One electron on the bare nuclei of C₄H₇FO (SMILES CCCC(=O)F)

The 13 nuclei of C₄H₇FO are fixed by this idealized Z-matrix, in bohr and degrees:
C1
C2 C1 2.9
C3 C2 2.9 C1 113
C4 C3 2.85 C2 113 C1 −70
O5 C4 2.3 C3 124 C2 160
F6 C4 2.55 C3 119 C2 −25
H7 C1 2.05 C2 110 C3 180
H8 C1 2.05 C2 111 C3 60
H9 C1 2.05 C2 111 C3 −60
H10 C2 2.05 C1 109 H7 60
H11 C2 2.05 C1 109 H7 −55
H12 C3 2.05 C2 109 C1 170
H13 C3 2.05 C2 110 C1 50
One nonrelativistic electron in ℝ³ has H = −½Δ − Σ Zᵢ/rᵢ in atomic units. We enclose the deepest levels of this ion, C₄H₇FO⁴⁷⁺.

Bounds are rounded outwards (lower ones down, upper ones up). Percentages come from the printed numbers.

Near a nucleus Z, the other 12 attract by Φ + U₁ + U₂ + …, where the multipole Uₗ has the angular mean square (Mₗrˡ)²/(2l+1), so M₁ is the field. Its 1s level should be near e = −Z²/2 − Φ. Distances are shown rounded, but all sums use them unrounded.
C1: Φ = 6/2.9 + 6/4.84 + 6/5.98 + 8/7.84 + 9/6.27 + 3×1/2.05 + 2×1/4.06 + 1/6.57 + 1/5.16 ≈ 9.070, so e ≈ −27.070. The fields, 0.71 from C2, 0.26 from C3, 0.24 from H7, 0.24 from H8 and 8 more, combine to M₁ = 1.23; M₂ = 0.210 and M₃ = 0.191.
C2: Φ = 2×6/2.9 + 6/4.79 + 8/6.93 + 9/5.34 + 2×1/4.08 + 2×1/4.11 + 2×1/2.05 + 1/4.06 ≈ 10.426, so e ≈ −28.426. The fields, 0.71 from C1, 0.71 from C3, 0.32 from F6, 0.26 from C4 and 8 more, combine to M₁ = 1.17; M₂ = 0.213 and M₃ = 0.216.
C3: Φ = 6/4.84 + 6/2.9 + 6/2.85 + 8/4.55 + 9/4.66 + 1/6.60 + 2×1/5.33 + 1/4.03 + 1/4.13 + 2×1/2.05 ≈ 11.097, so e ≈ −29.097. The fields, 0.74 from C4, 0.71 from C2, 0.42 from F6, 0.39 from O5 and 8 more, combine to M₁ = 1.26; M₂ = 0.274 and M₃ = 0.233.
C4: Φ = 6/5.98 + 6/4.79 + 6/2.85 + 8/2.3 + 9/2.55 + 1/7.78 + 1/5.42 + 1/6.76 + 1/5.08 + 1/6.56 + 1/3.99 + 1/3.98 ≈ 12.681, so e ≈ −30.681. The fields, 1.5 from O5, 1.4 from F6, 0.74 from C3, 0.26 from C2 and 8 more, combine to M₁ = 0.359; M₂ = 0.807 and M₃ = 0.476.
O5: Φ = 6/7.84 + 6/6.93 + 6/4.55 + 6/2.3 + 9/4.13 + 1/9.77 + 1/7.09 + 1/8.25 + 1/7.37 + 1/8.59 + 1/5.37 + 1/4.92 ≈ 8.740, so e ≈ −40.740. The fields, 1.1 from C4, 0.53 from F6, 0.29 from C3, 0.12 from C2 and 8 more, combine to M₁ = 2.14; M₂ = 0.635 and M₃ = 0.228.
F6: Φ = 6/6.27 + 6/5.34 + 6/4.66 + 6/2.55 + 8/4.13 + 2×1/7.65 + 1/5.29 + 1/4.69 + 1/7.27 + 1/5.65 + 1/6.18 ≈ 8.797, so e ≈ −49.297. The fields, 0.92 from C4, 0.47 from O5, 0.28 from C3, 0.21 from C2 and 8 more, combine to M₁ = 1.82; M₂ = 0.455 and M₃ = 0.151.

Cutting space into disjoint balls and their exterior, with Neumann conditions, lowers every level. For a nucleus alone in a ball of radius d, the slopes of hydrogen's regular s and p solutions at Zd give floors, in units of Z²: F (d = 1.1) has its first two levels above −0.501×81 and −0.142×81; O (d = 0.9) has its first two levels above −0.501×64 and −0.167×64; C (d = 0.8) has its first two levels above −0.509×36 and −0.193×36; H (d = 0.6) has no level under −2.557. In C4's ball the others attract by at most Σ Z/(distance − 0.8) ≈ 6/5.18 + 6/3.99 + 6/2.05 + 8/1.5 + 9/1.75 + 1/6.98 + 1/4.62 + 1/5.96 + 1/4.28 + 1/5.76 + 1/3.19 + 1/3.18, which rounds up to 17.7. The exterior's potential is harmonic, so it is lowest on some ball's surface. For each ball, here are that attraction, the floors under its first two levels, and the floor under the potential on its surface.
ball | others | first | second | surface
C1 | 11.7 | −30.1 | −18.7 | −19.2
C2 | 13.7 | −32.1 | −20.7 | −21.2
C3 | 14.6 | −33.0 | −21.6 | −22.1
C4 | 17.7 | −36.1 | −24.7 | −25.2
O5 | 11.8 | −43.9 | −22.5 | −20.7
F6 | 12.5 | −53.1 | −24.1 | −20.7
H10 (the worst H) | 13.9 | −16.5 | – | −15.6
So at most 6 levels lie under ρ = −25.2, set by C4's surface, and the ground energy is at least −53.1, against −1152 for the united atom.

With that count, Temple's lower bound lies about σ²/(−25.2 − e) under the energy of a trial function with variance σ². A plain 1s has σ² ≈ M₁²/Z² + 9M₂²/2Z⁴ + 45M₃²/Z⁶. The factor 1 + Σ Uₗ(1/(lZ²) + r/((l+1)Z)), over l ≤ L, cancels those multipoles and gains about 9M₁²/4Z⁴ + 15M₂²/2Z⁶ + 525M₃²/8Z⁸.
C1: σ² ≈ 1.23²/36 + 0.210²/288 + 0.191²/1037 ≈ 0.042, and with every remainder bounded it is at most 0.043, costing 0.043/1.87 = 0.023. Polarizing gains 0.0026 + 7.1×10⁻⁶ + 1.4×10⁻⁶, and leaves σ² ≤ 0.00041, 0.00012, 7.6×10⁻⁵ for L = 1, 2, 3.
C2: σ² ≈ 1.17²/36 + 0.213²/288 + 0.216²/1037 ≈ 0.038, and with every remainder bounded it is at most 0.039, costing 0.039/3.23 = 0.012. Polarizing gains 0.0024 + 7.3×10⁻⁶ + 1.8×10⁻⁶, and leaves σ² ≤ 0.00031, 0.00012, 5.8×10⁻⁵ for L = 1, 2, 3.
C3: σ² ≈ 1.26²/36 + 0.274²/288 + 0.233²/1037 ≈ 0.044, and with every remainder bounded it is at most 0.045, costing 0.045/3.90 = 0.012. Polarizing gains 0.0028 + 1.2×10⁻⁵ + 2.1×10⁻⁶, and leaves σ² ≤ 0.00044, 0.00015, 7.5×10⁻⁵ for L = 1, 2, 3.
C4: σ² ≈ 0.359²/36 + 0.807²/288 + 0.476²/1037 ≈ 0.0061, and with every remainder bounded it is at most 0.0063, costing 0.0063/5.48 = 0.0011. Polarizing gains 0.00022 + 0.00010 + 8.9×10⁻⁶, and leaves σ² ≤ 0.0027, 0.00030, 3.4×10⁻⁵ for L = 1, 2, 3.
O5: σ² ≈ 2.14²/64 + 0.635²/910 + 0.228²/5825 ≈ 0.072, and with every remainder bounded it is at most 0.073, costing 0.073/15.5 = 0.0047. Polarizing gains 0.0025 + 1.2×10⁻⁵ + 2.0×10⁻⁷, and leaves σ² ≤ 0.00070, 6.6×10⁻⁵, 5.2×10⁻⁵ for L = 1, 2, 3.
F6: σ² ≈ 1.82²/81 + 0.455²/1458 + 0.151²/11810 ≈ 0.041, and with every remainder bounded it is at most 0.042, costing 0.042/24.1 = 0.0017. Polarizing gains 0.0011 + 2.9×10⁻⁶ + 3.5×10⁻⁸, and leaves σ² ≤ 0.00020, 1.3×10⁻⁵, 9.9×10⁻⁶ for L = 1, 2, 3.

Lehmann's method treats the 6 functions together: if (H−λ)(H−ρ) is negative on the span of m of them, m levels lie between λ and ρ. Terms between sites are bounded by Cauchy–Schwarz. This and Ritz's upper bounds take 0.9 s of interval arithmetic. The table has each level's enclosure without polarization, its widths before rounding as L grows, and the best enclosure.
level | near | L=0 | widths at L=1, 2, 3 | best | width/Φ
1 | F6 | [−49.2986, −49.2968] | 8×10⁻⁶, 5×10⁻⁷, 4×10⁻⁷ | [−49.2979687, −49.2979683] | 5×10⁻⁶%
2 | O5 | [−40.7447, −40.7399] | 4×10⁻⁵, 4×10⁻⁶, 3×10⁻⁶ | [−40.742532, −40.742529] | 3×10⁻⁵%
3 | C4 | [−30.6820, −30.6808] | 0.0005, 6×10⁻⁵, 8×10⁻⁶ | [−30.681188, −30.681180] | 6×10⁻⁵%
4 | C3 | [−29.109, −29.097] | 0.0001, 4×10⁻⁵, 2×10⁻⁵ | [−29.09991, −29.09988] | 0.0003%
5 | C2 | [−28.438, −28.425] | 9×10⁻⁵, 3×10⁻⁵, 2×10⁻⁵ | [−28.42814, −28.42811] | 0.0003%
6 | C1 | [−27.094, −27.070] | 0.0002, 6×10⁻⁵, 4×10⁻⁵ | [−27.07286, −27.07282] | 0.0004%

The C levels spread over at least 3.60, from C4 up to C1. To more digits C3's e is in [−29.0971252, −29.0971251], so level 4 lies between 0.00275 and 0.00279 below it. The balls' −53.1 was 7.7% too low.